Weighted clusters for the spin-1/2 Heisenberg model in a field on the frustrated bilayer Lieb lattice, J = (1, 1, 1, 1), h = 0.8

Spins 1/2 sit on the infinite frustrated bilayer Lieb lattice. Its 2D cell has six sites (A1, A2, B1 to B4), and B1(0,−1) is B1 shifted by (0,−1) cells. Each cell's 19 bonds form four symmetry classes:
class 1, J₁ = 1: A1–B1, A1–B1(0,−1), A1–B4, A1–B4(−1,0), A2–B2, A2–B2(0,−1), A2–B3, A2–B3(−1,0) (in a layer, making separate nets)
class 2, J₂ = 1: A1–A2 (rungs, making dimers)
class 3, J₃ = 1: B1–B2, B3–B4 (rungs, making dimers)
class 4, J₄ = 1: A1–B2, A1–B2(0,−1), A1–B3, A1–B3(−1,0), A2–B1, A2–B1(0,−1), A2–B4, A2–B4(−1,0) (diagonals between the layers, making separate nets)
H = Σ J Sᵢ·Sⱼ − h Σ Sᶻᵢ counts each bond once, with h = 0.8 and ħ = 1. Bound the ground-state energy per site, e.

Bounds are rounded outwards (lower ones down, upper ones up), and the levels in the term-by-term sum down. Unless stated otherwise, gaps and percentages come from the printed numbers.

Let c₁, c₂, c₃, c₄ be the means of ⟨S·S⟩ over each class and m(A), m(B) those of ⟨Sᶻ⟩ over each letter's sites. Then e = (4/3)c₁ + (1/6)c₂ + (1/3)c₃ + (4/3)c₄ − (4/15)m(A) − (8/15)m(B). Let each bond take the field (4/45)|J| from an A site and 0.16 |J| from a B site. One bond splits by its total Sᶻ, with levels −0.25 ± √(0.5² + (8/225)²), 113/900, 337/900 in classes 1 and 4; −0.75, 0.25, 29/180, 61/180 in class 2; −0.75, 0.25, 0.09, 0.41 in class 3. Term by term, e ≥ −(8/3) × 0.7513 − (1/2) × 0.75 > −2.3785.

Any state bounds e from above. These repeat a unit along the given cell vectors, perhaps with commuting or disjoint gates on top, so that interval arithmetic can evaluate them on the infinite lattice.
optimized unit | repeated by | e ≤
six unentangled spins | (1,0) (0,1) | −0.675 + 10⁻⁶
six spins with 19 commuting gates exp(−iθSᶻSᶻ), one a bond, in local axes | (1,0) (0,1) | −0.7944
one 12-site cluster | (1,1) (1,−1) | −0.7597
one 12-site cluster joined by two 4-site gates | (1,1) (1,−1) | −0.7947

For Anderson's cluster bound, spread one cell's total couplings, 8 for c₁, 1 for c₂, 2 for c₃, 8 for c₄, −1.6 for m(A) and −3.2 for m(B), over the matching terms in a cluster, to make an operator W. Averaged over its symmetry copies, ⟨W⟩ = 6e in the ground state, so e ≥ λ/6 for its lowest eigenvalue λ. The weights can be tuned, and other terms added with weights that cancel over equivalent places, since neither changes that average. These are six of 48 clusters tried with tuned weights, each the best trade-off of bound and simplicity in its size range, except IV, picked as a weaker contrast:
I, a class-3 bond with its four neighbours: B1, B2, A1, A2, A1(0,1), A2(0,1)
II, a triangle with five of its nine neighbours: A1, A2, B2, B1(0,−1), B3, B3(−1,0), B4, B4(−1,0)
III, a class-2 bond with its eight neighbours: A1, A2, B1, B2, B3, B4, B1(0,−1), B2(0,−1), B3(−1,0), B4(−1,0)
IV, a tetrahedron with four of its eight neighbours and two further sites: A1, A2, B1, B2, A1(0,1), A2(0,1), B1(0,−1), B2(0,−1), A1(0,−1), A2(0,−1)
V, a tetrahedron with its eight neighbours: A1, A2, B1, B2, A1(0,1), A2(0,1), B1(0,−1), B2(0,−1), B3, B4, B3(−1,0), B4(−1,0)
VI, a tetrahedron with its eight neighbours and two further sites: A1, A2, B1, B2, A1(0,1), A2(0,1), B1(0,−1), B2(0,−1), A1(0,−1), A2(0,−1), B3, B4, B3(−1,0), B4(−1,0)

The table has certified lower bounds on e, with the number of free weights in brackets. The gap is from a row's best bound to the best trial state's energy, relative to that energy's magnitude, 0.7947.
cluster | sites | bonds by class | equal weights | tuned weights | added pair terms | added three-site terms | gap | seconds
I | 6 | 4+2+1+4 | −0.9305 | none free | none free | none free | 17% | 0.2
II | 8 | 6+1+2+6 | −0.9131 | −0.9131 (3) | −0.9131 (9) | −0.9131 (27) | 15% | 1
III | 10 | 8+1+4+8 | −0.8602 | none free | none free | none free | 8.2% | 0.7
IV | 10 | 8+3+2+8 | −0.9096 | −0.8940 (4) | −0.8936 (10) | −0.8932 (28) | 12% | 2
V | 12 | 10+2+4+10 | −0.8852 | −0.8420 (12) | −0.8417 (38) | −0.8417 (156) | 5.9% | 11
VI | 14 | 12+3+4+12 | −0.8879 | −0.8342 (8) | −0.8314 (24) | not run | 4.6% | 14
On VI, tuned weights close 58% of the gap from −0.8879 and added pair terms 3.0%.

Number the sites of VI from 1 to 14. Each row's terms share its weight evenly.
for | terms | equal weight | mean in a ground state of that W | tuned weight
c₁ | 1–3, 1–7, 2–4, 2–8 | 8/3 | −0.259 | 3.97
c₁ | 1–12, 1–14, 2–11, 2–13 | 8/3 | −0.329 | 2.79
c₁ | 3–5, 4–6, 7–9, 8–10 | 8/3 | −0.426 | 1.24
c₂ | 1–2 | 1/3 | 0.250 | 1.34
c₂ | 5–6, 9–10 | 2/3 | 0.250 | −0.34
c₃ | 3–4, 7–8 | 1 | 0.250 | 1.52
c₃ | 11–12, 13–14 | 1 | 0.250 | 0.48
c₄ | 1–4, 1–8, 2–3, 2–7 | 8/3 | −0.259 | 3.96
c₄ | 1–11, 1–13, 2–12, 2–14 | 8/3 | −0.329 | 2.78
c₄ | 3–6, 4–5, 7–10, 8–9 | 8/3 | −0.426 | 1.26
m(A) | 1, 2 | −8/15 | −0.342 | −0.64
m(A) | 5, 6, 9, 10 | −16/15 | −0.329 | −0.96
m(B) | 3, 4, 7, 8 | −1.6 | 0.317 | −3.13
m(B) | 11, 12, 13, 14 | −1.6 | 0.433 | −0.07
Equal weights let c₄ be −0.426 on 3–6 but −0.259 on the equivalent 1–4. Tuning gives these two terms the weights 0.32 and 0.99, and both means become −0.311 in a mixture of the tuned W's lowest states. For total Sᶻ = 0, 1, 2, 3, 4, W's lowest levels are −4.7654, −5.0046, −5.0058, −4.9575, −4.8299, and no other sector goes below the least of them. With these rounded weights, interval Cholesky factorization proves W ≥ −5.0059, so e ≥ −0.8344. The table's −0.8342 comes from a separate certificate, with the weights tuned to seven decimals.

That optimum still tells apart operators that the lattice makes equivalent. Added terms equalize the sets (a) and (b) in turn, each the best of up to four tried, using two of the 16 further free weights.
set | added terms | mean just before its turn | weight
(a) | SˣSˣ + SʸSʸ on 3–7, 4–8 | 0.060 | −1.52
(a) | SˣSˣ + SʸSʸ on 11–13, 12–14 | 0.072 | 1.52
(b) | Sᶻ₃Sᶻ₇, Sᶻ₄Sᶻ₈ | 0.172 | −1.34
(b) | Sᶻ₁₁Sᶻ₁₃, Sᶻ₁₂Sᶻ₁₄ | 0.182 | 1.34
The 14 earlier weights are now 3.83, 2.79, 1.38, 1.34, −0.34, 2.02, −0.02, 3.83, 2.79, 1.38, −0.58, −1.02, −3.16, −0.04. With this rounding, W ≥ −4.9901, so e ≥ −0.8317, a gain of 0.0027. With unrounded weights, the two steps bring 43% and 57% of the gain. The table's −0.8314 comes from a separate certificate, with all 24 free weights tuned to seven decimals.

The best lower bound is the table's entry for VI with added pair terms, whose certificate isn't printed. So −0.8314 ≤ e ≤ −0.7947, which is 0.1197 to 0.1564 below the unentangled state's −0.675. Diagonalizing 12 sites with periods (1,1) (1,−1) gives an uncertified −0.8417, which the lower bound rules out for the infinite lattice.
uncertified mean | optimum of cluster VI | best trial state | difference × coefficient in e
c₁ | −0.3101 | −0.2949 | 0.0203
c₂ | 0.2500 | 0.2500 | 0.0000
c₃ | 0.2500 | 0.2500 | 0.0000
c₄ | −0.3101 | −0.2949 | 0.0203
m(A) | −0.3455 | −0.4215 | 0.0203
m(B) | 0.4155 | 0.4607 | −0.0241
The last column adds up to 0.0368, which differs from cluster VI's gap of 0.0367 owing to rounding.

Retuning cluster V, without added terms, at other values of h gives these bounds, beside some of its uncertified means:
h | e ≥ | m(A) | m(B)
0.2 | −0.7417 | −0.33 | 0.42
0.4 | −0.7751 | −0.33 | 0.42
0.6 | −0.8085 | −0.33 | 0.42
1 | −0.8754 | −0.33 | 0.42
1.2 | −0.9089 | −0.33 | 0.42
1.6 | −0.9760 | −0.33 | 0.42
Used as a trial state at another h, the original ground state has energy e + (−(1/3)m(A) − (2/3)m(B))(h − 0.8), which can't be below that row's bound. Since e ≤ −0.7947, h = 1.6 gives (1/3)m(A) + (2/3)m(B) ≤ (−0.9760 + 0.7947)/(−0.8) ≤ 0.227 and h = 0.2 gives (1/3)m(A) + (2/3)m(B) ≥ (−0.7417 + 0.7947)/0.6 ≥ 0.088.